Lehmann's bounds on three ¹Σ⁺ levels of BLiH⁷⁺ (line with spacings R and 2R, R = 0.8 bohr)

Two electrons move in the continuum around fixed nuclei: B, H and Li lie on a line in that order, with spacings R and 2R, where R = 0.8. In atomic units Ĥ = h₁ + h₂ + 1/r₁₂, with h = −∇²/2 − 5/r_B − 1/r_H − 3/r_Li. Energies omit the nuclear repulsion, 5/0.8 + 3/1.6 + 15/2.4 = 14.375. The point group is C∞v, of whose rotations about the z axis only multiples of 45° are used to sort the states. In the sector ¹Σ⁺ (totally symmetric), the levels are E₀ ≤ E₁ ≤ …, with each multiplet counted once. Enclose the lowest few together.

Energy bounds are rounded outwards (lower ones and ρ down, upper ones up), and certified gaps are rounded up. Heights above E₀ and their percentages come from the printed bounds.

The states of h below −1.87 are counted by the eigenvalues above 1 of its Birman–Schwinger kernel. Expanding that in 1950 Sturmians, with a bound on the rest, shows that eigenvalue number 30 is at most 0.982, so there are only 29: 11×σ + 5×π + 3×δ + φ. Gaussian orbitals |i⟩ approximate those, and 2×π + 5×σ more allow for correlation. Bounds on their residuals prove h ≥ Σ eᵢ|i⟩⟨i| − 1.87(1 − P), where P projects on all 38. These are the main ones used below, with their radius about the centre of charge, their mean inverse distance from each kind of centre (which shows where they sit) and their e:

orbital | √⟨r²⟩ | ⟨1/r_B⟩ | ⟨1/r_H⟩ | ⟨1/r_Li⟩ | e
1σ | 0.940 | 4.99 | 1.28 | 0.42 | −15.025
2σ | 1.50 | 0.49 | 0.76 | 2.75 | −7.309
3σ | 0.926 | 1.31 | 1.89 | 0.87 | −6.440
4σ | 1.7 | 1.32 | 0.75 | 0.36 | −4.853
5σ | 1.4 | 0.86 | 0.94 | 1.00 | −3.729
6σ | 2.0 | 0.61 | 0.75 | 0.55 | −3.358
7σ | 2.5 | 0.45 | 0.54 | 0.77 | −2.926

Without repulsion a configuration has its bare energy, the sum of its e. A state with an electron outside P is only known to lie above −15.025 − 1.87 = −16.895, a ceiling on every bound from these orbitals. Bazley's projection restores part of the repulsion: by Cauchy–Schwarz, 1/r₁₂ is at least the operator that is (Q r₁₂ Q)⁻¹ on a set Q of configurations and 0 elsewhere, so that replacement lowers every level.

Alone in Q, a configuration is lifted by 1/⟨r₁₂⟩, which is less than its true ⟨1/r₁₂⟩, while the others stay at their bare energies. The lowest few are:

sector | configuration | bare | ⟨r₁₂⟩ | bare + 1/⟨r₁₂⟩ | ⟨1/r₁₂⟩
¹Σ⁺ | (1σ)² | −15.025 − 15.025 = −30.050 | 0.4384 | −27.77 | 3.12
¹Σ⁺ | 1σ 2σ | −15.025 − 7.309 = −22.334 | 2.269 | −21.89 | 0.492
¹Σ⁺ | 1σ 3σ | −15.025 − 6.440 = −21.465 | 1.113 | −20.57 | 1.31
¹Σ⁺ | 1σ 4σ | −15.025 − 4.853 = −19.878 | 1.097 | −18.97 | 1.28
¹Σ⁺ | 1σ 5σ | −15.025 − 3.729 = −18.754 | 1.730 | −18.18 | 0.854
¹Σ⁺ | 1σ 6σ | −15.025 − 3.358 = −18.383 | 2.100 | −17.91 | 0.603
¹Σ⁺ | 1σ 7σ | −15.025 − 2.926 = −17.951 | 2.858 | −17.60 | 0.446

That projection supplies a ρ ≤ Eₙ. Take the lowest n Ritz functions ψ of K correlated Gaussians, with upper bounds λ and residuals r = (Ĥ − λ)ψ. If their matrix of (Ĥ − x)(Ĥ − ρ) has k negative eigenvalues, then at least k levels lie between x and ρ, so Eₙ₋ₖ > x. That is Lehmann's bound. Even with half its kinetic energy, h is certified to stay above −32. So with T the electrons' kinetic energy and any s > 0, Ĥ + c ≥ (T + s)/2 for c = 64 + s/2. Dividing the product by Ĥ + c gives a weighted bound, in which (ρ + c)μ takes the place of ‖r‖² when x is near λ, for a certified μ ≥ 2⟨r|(T + s)⁻¹|r⟩. For comparison, "one by one" estimates the gap from applying that to single functions from the top down, each taking as its ρ the better of the result for the level above and Bazley's bound on it.

¹Σ⁺ has 16·17/2 (σ⊗σ) + 7·8/2 (π⊗π) + 3·4/2 (δ⊗δ) + 1·2/2 (φ⊗φ) = 171 configurations. With Q made from the lowest orbitals:

orbitals | size of Q | E₀ ≥ | E₁ ≥ | E₂ ≥ | E₃ ≥
1 | 1 | −27.769 | −22.334 | −21.465 | −19.878
2 | 3 | −27.768 | −21.893 | −21.465 | −19.878
3 | 6 | −27.733 | −21.882 | −20.459 | −19.878
5 | 7 | −27.727 | −21.882 | −20.456 | −19.878
8 | 13 | −27.685 | −21.882 | −20.452 | −18.923
12 | 25 | −27.666 | −21.879 | −20.394 | −18.918
18 | 47 | −27.652 | −21.879 | −20.386 | −18.880
29 | 88 | −27.644 | −21.878 | −20.375 | −18.877
34 | 113 | −27.579 | −21.878 | −20.357 | −18.868
38 | 171 | −27.369 | −21.875 | −20.280 | −18.771

Take n = 3, ρ = −18.771, s = 20 and c = 74. In brackets is each Ritz value's gap to its weighted lower bound, with both rounded outwards:

K | λ₀ | λ₁ | λ₂ | seconds
12 | −26.944 (4.164) | −21.603 (7.225) | −20.010 (7.904) | 0.6
24 | −27.046 (0.392) | −21.817 (1.471) | −20.159 (2.726) | 1.2
48 | −27.069 (0.048) | −21.849 (0.214) | −20.206 (0.623) | 3.0
96 | −27.0716 (0.0054) | −21.853 (0.031) | −20.215 (0.071) | 8.7
192 | −27.07194 (0.00061) | −21.8544 (0.0020) | −20.2161 (0.0064) | 29
384 | −27.071971 (0.000076) | −21.85449 (0.00043) | −20.2162 (0.0011) | 120

At K = 384, the certified gaps compare with the estimates from the matrix's diagonal alone:

level | ‖r‖²/(ρ − λ) | unweighted gap | μ(ρ + c)/(ρ − λ) | weighted gap | one by one
E₀ | 3.43/8.300971 ≈ 0.41 | 0.42 | 1.12×10⁻⁵·55.229/8.300971 ≈ 7.5×10⁻⁵ | 0.000076 | 0.00011
E₁ | 3.77/3.08349 ≈ 1.2 | 1.3 | 2.33×10⁻⁵·55.229/3.08349 ≈ 0.00042 | 0.00043 | 0.00077
E₂ | 2.99/1.4452 ≈ 2.1 | 2.1 | 2.81×10⁻⁵·55.229/1.4452 ≈ 0.0011 | 0.0011 | 0.0011

level | leading configurations (uncertified) | best enclosure | height above E₀
E₀ | (1σ)² 98% | [−27.072047, −27.071971] | —
E₁ | 1σ 2σ 98% | [−21.85492, −21.85449] | [5.217051, 5.217557] (±0.0048%)
E₂ | 1σ 3σ 94% | [−20.2173, −20.2162] | [6.854671, 6.855847] (±0.0086%)